Boundary terms in a cluster bound for the infinite-U Hubbard model on a chain with triangles, four-rings and four sites per cell at n = 1/2

Spin-½ electrons move on an infinite one-dimensional lattice with sites A, B, C and D in each cell, and the operators c are projected so that no site is doubly occupied. Each cell's bonds, with the far end's cell offset in brackets, are of five types:
  α: A–B
  β: B–C, B–D(1)
  γ: C–D
  δ: C–D(1)
  ζ: D–C(1)
Coordination numbers are 1 for A, 3 for B, and 4 for C and D.

  H = −Σ_bonds t T_ij,

with T_ij = Σ_σ (c†_iσ c_jσ + h.c.) and n_i = n_i↑ + n_i↓. Here t = −1. There are n = 1/2 electrons per site, or 2 per cell, and e is the ground-state energy per site.

Take the cluster A0 B0 C0 C1 D1 C2, with sites numbered 1 to 6 in that order. Sites are named by position, so B1 is site B of cell 1. Which equalities between the means of equivalent operators raise its lower bound on e most, once the weights of H's own terms are optimized?

Bounds are rounded outwards (lower ones down, upper ones up). Gaps and percentages come from the printed numbers.

Averaging a ground state over the lattice's symmetries keeps its energy and gives equivalent terms equal means. The equivalent sites are C ~ D. So if a cluster operator h has the same total coefficient, for each type of term, as one cell of H − μ Σ n_i, then 4e − 2μ = ⟨h⟩, which is at least the lowest level λ of h over all sectors of particle number and Sᶻ. Each bound has its own best μ, and a cluster's means refer to a mixture of the lowest states of h with the right density. The cluster has the bonds α 12, β 23 25, γ 45, δ 35, ζ 56. Equal weights give
  h = (T_12 + T_23 + T_25 + T_35 + T_45 + T_56) − μ[(n_1 + n_2) + 0.5(n_3 + n_4 + n_5 + n_6)],
and e ≥ −0.8455 at μ ≈ 0.22. The largest sector has 90 states. Some of the means that should agree are (uncertified)
  T_23 −0.506, T_25 −0.298;
  n_3 0.598, n_4 0.513, n_5 0.521, n_6 0.513.
The optimized weights, at μ = 0.28, round to
  h = T_12 + 0.79 T_23 + 1.21 T_25 + T_45 + T_35 + T_56 − 0.28 n_1 − 0.28 n_2 − 0.02 n_3 − 0.15 n_4 − 0.24 n_5 − 0.15 n_6.
With 0, 1, 2, … electrons the lowest levels are about 0.00, −2.25, −3.62, −3.914, −3.915, −3.40, −1.12. The proved minimum gives e ≥ [−3.9148 + 0.28 × 2]/4 = −0.8387. A separate certificate, not shown, has less rounded coefficients, and its own minimum over all particle numbers gives −0.8385.

Upper bounds come from trial states. Uncorrelated sites, filled at random, have energy 0. A Fermi sea with one fixed spin direction on each site (a net spin of 0.25 per site) gives e ≤ −0.7180. Matrix-product states of bond dimension 16, 40 and 100 give e ≤ −0.7310, −0.7412 and −0.7436. A gap is the distance from a lower bound to −0.7436, relative to the energy 0.7436 gained over the uncorrelated sites.

If operators F and G are equivalent in the lattice, a multiple of F − G may be added to h, and the best one forces ⟨F⟩ = ⟨G⟩. We write S_i for the spin at i and S_ij = ½ c†_i σ c_j + h.c. (σ being the Pauli matrices). For the five types of operator whose means disagree most, among simple ones on up to three orbitals, imposing just the most violated relation gives
  T_46 − T_34, with mean 0.199: e ≥ −0.8360;
  S_5·S_12 − S_3·S_12, with mean 0.113: e ≥ −0.8344;
  n_1 T_23 − n_1 T_25, with mean 0.068: e ≥ −0.8353;
  S_3·S_4 − S_4·S_6, with mean 0.067: e ≥ −0.8368;
  S_1·S_3 − S_1·S_5, with mean 0.067: e ≥ −0.8361.
Each step below makes such trials and keeps the best, reoptimizing all coefficients. An arrow is a translation, and ~ another symmetry.
step | F | G | their sites | ⟨F⟩, ⟨G⟩ before | both after | lower bound | its rise as a share of the starting gap
1 | S_5·S_12 | S_3·S_12 | D1 A0 B0 ~ C0 A0 B0 | 0.016, −0.097 | −0.020 | −0.8344 | 4.3%
2 | n_1 T_23 | n_1 T_25 | A0 B0 C0 ~ A0 B0 D1 | −0.020, −0.094 | −0.056 | −0.8312 | 3.4%
3 | T_46 | T_34 | C1 C2 → C0 C1 | 0.678, 0.553 | 0.579 | −0.8301 | 1.2%
4 | S_3·S_4 | S_4·S_6 | C0 C1 → C1 C2 | −0.102, −0.124 | −0.120 | −0.8296 | 0.5%
5 | n_3 n_4 | n_4 n_6 | C0 C1 → C1 C2 | 0.221, 0.203 | 0.213 | −0.8289 | 0.7%
6 | n_5 T_23 | n_3 T_25 | D1 B0 C0 ~ C0 B0 D1 | −0.250, −0.266 | −0.257 | −0.8285 | 0.4%
7 | n_5 S_2·S_3 | n_3 S_2·S_5 | D1 B0 C0 ~ C0 B0 D1 | 0.003, −0.007 | 0.0002 | −0.8280 | 0.5%
8 | T_13 | T_15 | A0 C0 ~ A0 D1 | 0.194, 0.183 | 0.187 | −0.8280 | 0%
9 | S_3·S_25 | S_5·S_23 | C0 B0 D1 ~ D1 B0 C0 | −0.026, −0.030 | −0.028 | −0.8279 | 0.1%

At step 2 the largest mismatch, 0.165 between T_46 and T_34, would have gained 0.0018, against 0.0032 for the one kept.

Optimizing the weights of H's terms imposes 4 relations and gives −0.8385. Whole families add to that:
family | more relations | lower bound | share of that gap closed
+ S_k·S_ij | 5 | −0.8309 | 8.0%
+ n_k S_i·S_j | 5 | −0.8325 | 6.3%
+ n_k T_ij | 5 | −0.8326 | 6.2%
+ S_i·S_j | 3 | −0.8332 | 5.6%
+ T_ij | 2 | −0.8360 | 2.6%
+ n_i n_j | 3 | −0.8370 | 1.6%
+ n_k n_i n_j | 1 | −0.8383 | 0.2%
+ the families on up to two orbitals together | 8 | −0.8296 | 9.4%
+ the families on up to three orbitals together | 24 | −0.8277 | 11%
The single families' largest mismatches at the optimized weights are S_5·S_12 0.016 against S_3·S_12 −0.097; n_5 S_1·S_3 0.018 against n_3 S_1·S_5 −0.031; n_1 T_23 −0.033 against n_1 T_25 −0.101; S_3·S_4 −0.086 against S_4·S_6 −0.153; T_46 0.663 against T_34 0.464; n_3 n_4 0.228 against n_4 n_6 0.204; n_1 n_2 n_3 0.020 against n_1 n_2 n_5 0.015.
The last row took 0.9 s from a warm start, and the nine chosen relations reach 98% of its gain over their starting point.

The gap 0.0841 of the best bound splits among the terms of H by the difference of their uncertified means:
term | coefficient per site | mean in the bound | in the best trial state | part of the gap
T_ij on α bonds | 0.25 | −0.866 | −0.823 | 0.011
T_ij on β bonds | 0.5 | −0.323 | −0.368 | −0.023
T_ij on γ bonds | 0.25 | −0.617 | −0.506 | 0.028
T_ij on δ bonds | 0.25 | −0.549 | −0.433 | 0.029
T_ij on ζ bonds | 0.25 | −0.632 | −0.477 | 0.039

Result: −0.8277 ≤ e ≤ −0.7436, a gap of 11%. The lower bound comes from adding the families on up to three orbitals together, by a separate certificate that is not shown. The best mean-field energy found, −0.7180, is too high by 0.0256 to 0.1097.